Ising model on the lattice of corner-sharing octahedra, with J₁, J₂ and Y

The infinite lattice of corner-sharing octahedra consists of the integer points (x, y, z) with exactly one odd coordinate, with metric R² = x² + y² + z². Each site has a spin σ = ±1, and H = Σ J σᵢσⱼ + Σ Y σᵢσⱼσₖσₗ, counting each pair once, with couplings labelled by symmetry class. Y acts on every image of the square (1,0,0), (0,1,0), (2,1,0), (1,2,0) (1 per site).

class | R² | example | pairs per site
1 | 2 | (1,0,0) to (0,1,0) | 4
2 | 4 | (0,1,0) to (2,1,0), ends share 2 class-1 neighbours | 2

Bound the ground-state energy per site, E₀, for (J₁, J₂, Y) = (6, 1, 2), (2, 1, −1) and (−3, 2, 1).

With spatial averages C = ⟨σᵢσⱼ⟩ and U = ⟨σᵢσⱼσₖσₗ⟩, the energy per site is E = 4J₁C₁ + 2J₂C₂ + YU. An inequality that holds in every state of a small cluster can be averaged over all the cluster's symmetry images. That makes it a linear constraint on these moments in any configuration, periodic or not. Below, a, b, c, … are the values on a cluster's sites, in order, and brackets give the classes of their pairs. Each step adds a constraint that the last optimum violates, and minimizes E again. The steps were picked from a wider search, with the final certificate known.

For (6, 1, 2), E = 24C₁ + 2C₂ + 2U. Term by term, E ≥ −28 at the moments (C₁, C₂, U) = (−1, −1, −1).
On the equilateral triangle a (1,0,0), b (0,1,0), c (0,0,1) [all pairs in class 1], ⟨(a+b+c)²⟩ = 3 + 6C₁ ≥ 1, as the sum is odd, so L₁ = 1 + 3C₁ ≥ 0. It was −2 at the last optimum; now linear programming gives E ≥ −12 at (−1/3, −1, −1).
On the right triangle a (1,0,0), b (0,1,0), c (2,1,0) [ab, ac in class 1; bc in 2], (a+b+c)² ≥ 1 gives L₂ = 1 + 2C₁ + C₂ ≥ 0. It was −2/3; now E ≥ −32/3 at (−1/3, −1/3, −1).
On the square a (1,0,0), b (0,1,0), c (2,1,0), d (1,2,0) [ab, ac, bd, cd in 1; ad, bc in 2; abcd in U], ⟨(1−a)(1−b)(1−c)(1−d) + (1+a)(1+b)(1+c)(1+d)⟩ = 2 + 8C₁ + 4C₂ + 2U, so L₃ = 1 + 4C₁ + 2C₂ + U ≥ 0. It was −2; now E ≥ −26/3 at (−1/3, 2/3, −1).
On the square a (1,0,0), b (0,1,0), c (2,1,0), d (1,2,0), add these lines, whose means follow the arrows:
  −(ad + bc) → −2C₂
  abcd → U
Over 2⁴ states the least sum is −1, so L₄ = 1 − 2C₂ + U ≥ 0. It was −4/3; now E ≥ −8 at (−1/3, 1/3, −1/3).
The certificate is E + 8 = 6L₁ + (3/2)L₃ + (1/2)L₄, in which no term is negative. From above, a search of periodic cells suggests σ = −1 only at (0,1,0), (0,0,1), (0,0,3), with periods (2,2,0), (2,0,2), (0,2,2) (6-site cell). Per cell 16 of 24 and 4 of 12 pairs are antiparallel, which matches the optimum, so E₀ = −8.
Relative to the ordering energy (a uniformly random configuration’s energy minus this one’s), 8, the gap went 250%, 50%, 33%, 8.3%, 0, and dropping one constraint reopens it to 150% (L₁), 33% (L₃) or 8.3% (L₄). For general couplings the multipliers are (4J₁ − 2J₂ − 2Y)/3 on L₁, (J₂ + Y)/2 on L₃ and (Y − J₂)/2 on L₄. Varying J₂ alone, the proof holds for −2 ≤ J₂ ≤ 2. Below −2 the structure is beaten by σ = +1 only where z ≡ 1 mod 2 (3-site cell), with moments (−1/3, 1, 1). Above 2 it is beaten by σ = −1 only at (0,1,0), (0,3,0), (0,0,1), (1,0,2), (1,2,2), (0,0,3), with periods (2,2,0), (2,−2,0), (0,0,4) (12-site cell), with moments (−1/3, −1/3, 1).

For (2, 1, −1), E = 8C₁ + 2C₂ − U. With L₁ to L₄, E ≥ −13/3 at (−1/3, −1/3, 1).
The certificate is E + 13/3 = (4/3)L₁ + 2L₂ + (1 − U). Take σ = −1 only at (0,1,0), (0,3,0), (0,0,1), (1,0,2), (1,2,2), (0,0,3), with periods (2,2,0), (2,−2,0), (0,0,4) (12-site cell). Per cell 32 of 48 and 16 of 24 pairs are antiparallel, which matches the optimum, so E₀ = −13/3.
Relative to the ordering energy, 13/3, dropping one constraint reopens the gap to 62% (L₁). Dropping just L₂ costs nothing. As C₂ = −1/3 − (2/3)L₁ + L₂, any configuration within ε of E₀ has −1/3 − (1/2)ε ≤ C₂ ≤ −1/3 + (1/2)ε.

For (−3, 2, 1), E = −12C₁ + 4C₂ + U. With L₁ to L₄, E ≥ −17 at (1, −1, −1).
On the sites of L₂, (b+c−a)² ≥ 1 gives L₅ = 1 − 2C₁ + C₂ ≥ 0. It was −2; now E ≥ −7 at (1, 1, 1).
The certificate is E + 7 = L₄ + 6L₅. Take σ = +1 everywhere. Per cell 0 of 12 and 0 of 6 pairs are antiparallel, which matches the optimum, so E₀ = −7.
Relative to the ordering energy, 7, the gap went 143%, 0, and dropping one constraint reopens it to 29% (L₄) or 143% (L₅). For general couplings the multipliers are Y on L₄, 2J₂ + 2Y on L₅ and −4J₁ − 4J₂ − 4Y on (1 − C₁). Varying J₂ alone, the proof holds for −1 ≤ J₂ ≤ 2.

The searches whose results were kept took 0.03 s, with candidate clusters and inequalities already listed.